Four spins coupled to two boson modes

X and Z are Pauli matrices, a string is a product of them, and a₁ and a₂ annihilate bosons. Enclose the lowest eigenvalue E₀ of
  (a) H = −X₁ − 4X₂ − X₃ − X₄ + 2a₁†a₁ + (a₁ + a₁†)(2Z₁ + 2Z₂ + Z₃ + Z₄) + a₂†a₂ + (a₂ + a₂†)(Z₁ − Z₄)
  (b) H = −X₁ − X₂ − 3X₃ − 3X₄ + 4a₁†a₁ + (a₁ + a₁†)(Z₁ + Z₂ + Z₃ + Z₄) + a₂†a₂ + (a₂ + a₂†)(Z₁ + Z₄)
  (c) H = −3X₁ − 4X₂ − 3X₃ − 4X₄ + a₁†a₁ + (a₁ + a₁†)(2Z₁ + Z₂ + 2Z₃ + Z₄) + a₂†a₂ + (a₂ + a₂†)(Z₁ − Z₄)

Bounds are rounded outwards (lower ones down, upper ones up). Percentages come from the rounded numbers as printed.

(a) A mode of frequency ω that couples to a spin operator Q has ωa†a + (a + a†)Q = ω(a + Q/ω)†(a + Q/ω) − Q²/ω. The first term is nonnegative, and is dropped. Here Q²/ω is
  (2Z₁ + 2Z₂ + Z₃ + Z₄)²/2 = 5 + 4Z₁Z₂ + 2Z₁Z₃ + 2Z₁Z₄ + 2Z₂Z₃ + 2Z₂Z₄ + Z₃Z₄, for a₁
  (Z₁ − Z₄)²/1 = 2 − 2Z₁Z₄, for a₂
so H ≥ −7 + K, with K = −X₁ − 4X₂ − X₃ − X₄ − 4Z₁Z₂ − 2Z₁Z₃ − 2Z₂Z₃ − 2Z₂Z₄ − Z₃Z₄. On any set of mutually anticommuting strings P, Σ⟨P⟩² ≤ 1, because the operator Σ⟨P⟩P has the mean Σ⟨P⟩² and squares to that same number. These inequalities can be added with weights. The weighted sets
  2 × {X₁, Z₁Z₂}
  6 × {X₂, Z₁Z₂}
  1 × {X₁, Z₁Z₃}
  3 × {X₃, Z₁Z₃}
  4 × {X₂, Z₂Z₃}
  3 × {X₂, Z₂Z₄}
  1 × {X₄, Z₂Z₄}
  2 × {X₄, Z₃Z₄}
add up to 3⟨X₁⟩² + 13⟨X₂⟩² + 3⟨X₃⟩² + 3⟨X₄⟩² + 8⟨Z₁Z₂⟩² + 4⟨Z₁Z₃⟩² + 4⟨Z₂Z₃⟩² + 4⟨Z₂Z₄⟩² + 2⟨Z₃Z₄⟩² ≤ 22. By Cauchy–Schwarz, with each squared coupling divided by its coefficient in that sum,
  ⟨K⟩² ≤ 22·(1/3 + 16/13 + 1/3 + 1/3 + 16/8 + 4/4 + 4/4 + 4/4 + 1/2) = 2211/13,
so E₀ ≥ −20.0414.

For an upper bound, give the spins (⟨Z⟩, ⟨X⟩) = (1, 0), (0.96, 0.28), (0.96, 0.28), (0.96, 0.28), so that ⟨Q⟩ is 5.84 for a₁ and 0.04 for a₂. A coherent state with a = −⟨Q⟩/ω adds −⟨Q⟩²/ω, and ⟨H⟩ = −4·0.28 − 0.28 − 0.28 − 0.5·34.1056 − 0.0016 = −18.7344.

Hence −20.0414 ≤ E₀ ≤ −18.7344, a gap of 7.0% of the trial energy's depth below the mean over all spin states with no bosons (at 0).

(b) Here Q²/ω is
  (Z₁ + Z₂ + Z₃ + Z₄)²/4 = 1 + (1/2)Z₁Z₂ + (1/2)Z₁Z₃ + (1/2)Z₁Z₄ + (1/2)Z₂Z₃ + (1/2)Z₂Z₄ + (1/2)Z₃Z₄, for a₁
  (Z₁ + Z₄)²/1 = 2 + 2Z₁Z₄, for a₂
so H ≥ −3 + K, with K = −X₁ − X₂ − 3X₃ − 3X₄ − (1/2)Z₁Z₂ − (1/2)Z₁Z₃ − (5/2)Z₁Z₄ − (1/2)Z₂Z₃ − (1/2)Z₂Z₄ − (1/2)Z₃Z₄. The weighted sets
  1 × {X₁, Z₁Z₂}
  1 × {X₂, Z₁Z₂}
  3 × {X₃, Z₁Z₃}
  3 × {X₃, Z₂Z₃}
  2 × {X₁, Z₁Z₄}
  9 × {X₄, Z₁Z₄}
  2 × {X₂, Z₂Z₄}
  3 × {X₃, Z₃Z₄}
add up to 3⟨X₁⟩² + 3⟨X₂⟩² + 9⟨X₃⟩² + 9⟨X₄⟩² + 2⟨Z₁Z₂⟩² + 3⟨Z₁Z₃⟩² + 11⟨Z₁Z₄⟩² + 3⟨Z₂Z₃⟩² + 2⟨Z₂Z₄⟩² + 3⟨Z₃Z₄⟩² ≤ 24. By Cauchy–Schwarz,
  ⟨K⟩² ≤ 24·(1/3 + 1/3 + 9/9 + 9/9 + (1/4)/2 + (1/4)/3 + (25/4)/11 + (1/4)/3 + (1/4)/2 + (1/4)/3) = 986/11,
so E₀ ≥ −12.4677.

For an upper bound, give the spins (⟨Z⟩, ⟨X⟩) = (0.96, 0.28), (0.8, 0.6), (0.6, 0.8), (0.8, 0.6), so that ⟨Q⟩ is 3.16 for a₁ and 1.76 for a₂. Then ⟨H⟩ = −0.28 − 0.6 − 3·0.8 − 3·0.6 − 0.25·9.9856 − 3.0976 = −10.674.

Hence −12.4677 ≤ E₀ ≤ −10.674, a gap of 17% of the trial energy's depth below the mean over all spin states with no bosons (at 0).

(c) Here Q²/ω is
  (2Z₁ + Z₂ + 2Z₃ + Z₄)²/1 = 10 + 4Z₁Z₂ + 8Z₁Z₃ + 4Z₁Z₄ + 4Z₂Z₃ + 2Z₂Z₄ + 4Z₃Z₄, for a₁
  (Z₁ − Z₄)²/1 = 2 − 2Z₁Z₄, for a₂
so H ≥ −12 + K, with K = −3X₁ − 4X₂ − 3X₃ − 4X₄ − 4Z₁Z₂ − 8Z₁Z₃ − 2Z₁Z₄ − 4Z₂Z₃ − 2Z₂Z₄ − 4Z₃Z₄. The weighted sets
  2 × {X₁, Z₁Z₂}
  2 × {X₂, Z₁Z₂}
  3 × {X₁, Z₁Z₃}
  5 × {X₃, Z₁Z₃}
  4 × {X₂, Z₂Z₃}
  2 × {X₄, Z₁Z₄}
  1 × {X₂, Z₂Z₄}
  1 × {X₄, Z₂Z₄}
  4 × {X₄, Z₃Z₄}
add up to 5⟨X₁⟩² + 7⟨X₂⟩² + 5⟨X₃⟩² + 7⟨X₄⟩² + 4⟨Z₁Z₂⟩² + 8⟨Z₁Z₃⟩² + 2⟨Z₁Z₄⟩² + 4⟨Z₂Z₃⟩² + 2⟨Z₂Z₄⟩² + 4⟨Z₃Z₄⟩² ≤ 24. By Cauchy–Schwarz,
  ⟨K⟩² ≤ 24·(9/5 + 16/7 + 9/5 + 16/7 + 16/4 + 64/8 + 4/2 + 16/4 + 4/2 + 16/4) = 27024/35,
so E₀ ≥ −39.7870.

For an upper bound, give the spins (⟨Z⟩, ⟨X⟩) = (1, 0), (0.96, 0.28), (1, 0), (0.96, 0.28), so that ⟨Q⟩ is 5.92 for a₁ and 0.04 for a₂. Then ⟨H⟩ = −4·0.28 − 4·0.28 − 35.0464 − 0.0016 = −37.288.

Hence −39.7870 ≤ E₀ ≤ −37.288, a gap of 6.7% of the trial energy's depth below the mean over all spin states with no bosons (at 0).